Bounding H² instead of H: five Pauli strings on three qubits

Each site has a spin ½ with Pauli matrices X, Y, Z, and a string is a product of these. Enclose the lowest eigenvalue E₀ of
  (a) H = Y₁ + X₂ + Y₁X₂ + Y₁Z₃ − Z₁Y₃
  (b) H = −Y₁ + 2X₂ − 2Y₁X₂ − Y₁Z₃ − 2Z₁Y₃
  (c) H = 2Y₁ − 3X₂ − 2Y₁X₂ − Y₁Z₃ + 3Z₁Y₃

Bounds are rounded outwards (lower ones down, upper ones up). Percentages come from the rounded numbers as printed.

(a) A sum Σ aP of mutually anticommuting strings squares to Σ a², so it is at least −√(Σ a²). Splitting the terms into such groups,
  Y₁X₂ − Z₁Y₃ ≥ −√(1 + 1) = −√2
  Y₁ + X₂ + Y₁Z₃ ≥ −3 (term by term)
and E₀ ≥ −3 − √2 ≥ −4.4143.

In H², only commuting pairs leave cross terms:
  2(Y₁)(X₂) = 2Y₁X₂
  2(Y₁)(Y₁X₂) = 2X₂
  2(Y₁)(Y₁Z₃) = 2Z₃
  2(X₂)(Y₁X₂) = 2Y₁
  2(X₂)(Y₁Z₃) = 2Y₁X₂Z₃
  2(X₂)(−Z₁Y₃) = −2Z₁X₂Y₃
  2(Y₁X₂)(Y₁Z₃) = 2X₂Z₃
  2(Y₁Z₃)(−Z₁Y₃) = −2X₁X₃
So H² = 5 + 2Y₁X₂ + 2X₂ + 2Z₃ + 2Y₁ + 2Y₁X₂Z₃ − 2Z₁X₂Y₃ + 2X₂Z₃ − 2X₁X₃. Shifting H cancels Y₁X₂, X₂ and Y₁: (H − 1)² = 6 + 2Z₃ + 2Y₁X₂Z₃ − 2Z₁X₂Y₃ + 2X₂Z₃ − 2X₁X₃ − 2Y₁Z₃ + 2Z₁Y₃.

Grouping again,
  2Z₃ + 2Z₁Y₃ ≤ √(4 + 4) = 2√2
  2X₂Z₃ − 2Z₁X₂Y₃ ≤ √(4 + 4) = 2√2
  −2X₁X₃ − 2Y₁Z₃ + 2Y₁X₂Z₃ ≤ 6 (term by term)
Thus (H − 1)² ≤ 12 + 4√2 and E₀ ≥ −3.2021.

For an upper bound, take these blocks side by side (unnormalized, with Z = 1 on ↑):
  |↑↑⟩ + i|↑↓⟩ − i|↓↑⟩ − |↓↓⟩ on sites 1 and 3, with ⟨Y₁⟩ = 0, ⟨Y₁Z₃⟩ = −1, ⟨Z₁Y₃⟩ = 1
  |↑⟩ − |↓⟩ on site 2, with ⟨X₂⟩ = −1
A term's mean is the product of its parts' means in the blocks. This gives ⟨H⟩ = −1 − 1 − 1 = −3.

Hence −3.2021 ≤ E₀ ≤ −3, a gap of 6.7% of the trial energy's depth below the spectrum's mean (at 0). Numerically (uncertified) E₀ ≈ −3.0000, so the lower bound has all of the slack.

(b) Grouping the terms,
  −2Y₁X₂ − 2Z₁Y₃ ≥ −√(4 + 4) = −2√2
  −Y₁ + 2X₂ − Y₁Z₃ ≥ −4 (term by term)
and E₀ ≥ −4 − 2√2 ≥ −6.8285.

The cross terms are
  2(−Y₁)(2X₂) = −4Y₁X₂
  2(−Y₁)(−2Y₁X₂) = 4X₂
  2(−Y₁)(−Y₁Z₃) = 2Z₃
  2(2X₂)(−2Y₁X₂) = −8Y₁
  2(2X₂)(−Y₁Z₃) = −4Y₁X₂Z₃
  2(2X₂)(−2Z₁Y₃) = −8Z₁X₂Y₃
  2(−2Y₁X₂)(−Y₁Z₃) = 4X₂Z₃
  2(−Y₁Z₃)(−2Z₁Y₃) = 4X₁X₃
So H² = 14 − 4Y₁X₂ + 4X₂ + 2Z₃ − 8Y₁ − 4Y₁X₂Z₃ − 8Z₁X₂Y₃ + 4X₂Z₃ + 4X₁X₃. Shifting H cancels Y₁: (H − 4)² = 30 + 12Y₁X₂ − 12X₂ + 2Z₃ − 4Y₁X₂Z₃ − 8Z₁X₂Y₃ + 4X₂Z₃ + 4X₁X₃ + 8Y₁Z₃ + 16Z₁Y₃.

Grouping again,
  12Y₁X₂ + 16Z₁Y₃ ≤ √(144 + 256) = 20
  4X₁X₃ + 2Z₃ ≤ √(16 + 4) = 2√5
  4X₂Z₃ − 8Z₁X₂Y₃ ≤ √(16 + 64) = 4√5
  −12X₂ + 8Y₁Z₃ − 4Y₁X₂Z₃ ≤ 24 (term by term)
Thus (H − 4)² ≤ 74 + 6√5 and E₀ ≥ −5.3497.

For an upper bound, take these blocks side by side:
  −2i|↑↑⟩ + 3|↑↓⟩ + 2|↓↑⟩ − 3i|↓↓⟩ on sites 1 and 3, with ⟨Y₁⟩ = −5/13, ⟨Y₁Z₃⟩ = 1, ⟨Z₁Y₃⟩ = 12/13
  |↑⟩ − |↓⟩ on site 2, with ⟨X₂⟩ = −1
This gives ⟨H⟩ = 5/13 + 2·(−1) − 2·(−5/13)·(−1) − 1 − 2·(12/13) = −68/13 ≤ −5.2307.

Hence −5.3497 ≤ E₀ ≤ −5.2307, a gap of 2.3% of the trial energy's depth below the spectrum's mean (at 0). Numerically E₀ ≈ −5.2361, so the lower bound has 95% of the slack.

(c) Grouping the terms,
  −2Y₁X₂ + 3Z₁Y₃ ≥ −√(4 + 9) = −√13
  2Y₁ − 3X₂ − Y₁Z₃ ≥ −6 (term by term)
and E₀ ≥ −6 − √13 ≥ −9.6056.

The cross terms are
  2(2Y₁)(−3X₂) = −12Y₁X₂
  2(2Y₁)(−2Y₁X₂) = −8X₂
  2(2Y₁)(−Y₁Z₃) = −4Z₃
  2(−3X₂)(−2Y₁X₂) = 12Y₁
  2(−3X₂)(−Y₁Z₃) = 6Y₁X₂Z₃
  2(−3X₂)(3Z₁Y₃) = −18Z₁X₂Y₃
  2(−2Y₁X₂)(−Y₁Z₃) = 4X₂Z₃
  2(−Y₁Z₃)(3Z₁Y₃) = −6X₁X₃
So H² = 27 − 12Y₁X₂ − 8X₂ − 4Z₃ + 12Y₁ + 6Y₁X₂Z₃ − 18Z₁X₂Y₃ + 4X₂Z₃ − 6X₁X₃. Shifting H cancels Y₁X₂ and Y₁: (H − 3)² = 36 + 10X₂ − 4Z₃ + 6Y₁X₂Z₃ − 18Z₁X₂Y₃ + 4X₂Z₃ − 6X₁X₃ + 6Y₁Z₃ − 18Z₁Y₃.

Grouping again,
  −4Z₃ − 18Z₁Y₃ ≤ √(16 + 324) = 2√85
  4X₂Z₃ − 18Z₁X₂Y₃ ≤ √(16 + 324) = 2√85
  10X₂ − 6X₁X₃ + 6Y₁Z₃ + 6Y₁X₂Z₃ ≤ 28 (term by term)
Thus (H − 3)² ≤ 64 + 4√85 and E₀ ≥ −7.0439.

For an upper bound, take the state with X₂ = Y₁Z₃ = 1, Z₁Y₃ = −1. Only products of the fixed strings have nonzero means, so ⟨Y₁⟩ = ⟨Y₁X₂⟩ = 0. This gives ⟨H⟩ = −3 − 1 + 3·(−1) = −7.

Hence −7.0439 ≤ E₀ ≤ −7, a gap of 0.63% of the trial energy's depth below the spectrum's mean (at 0). Numerically E₀ ≈ −7.0000, so the lower bound has all of the slack.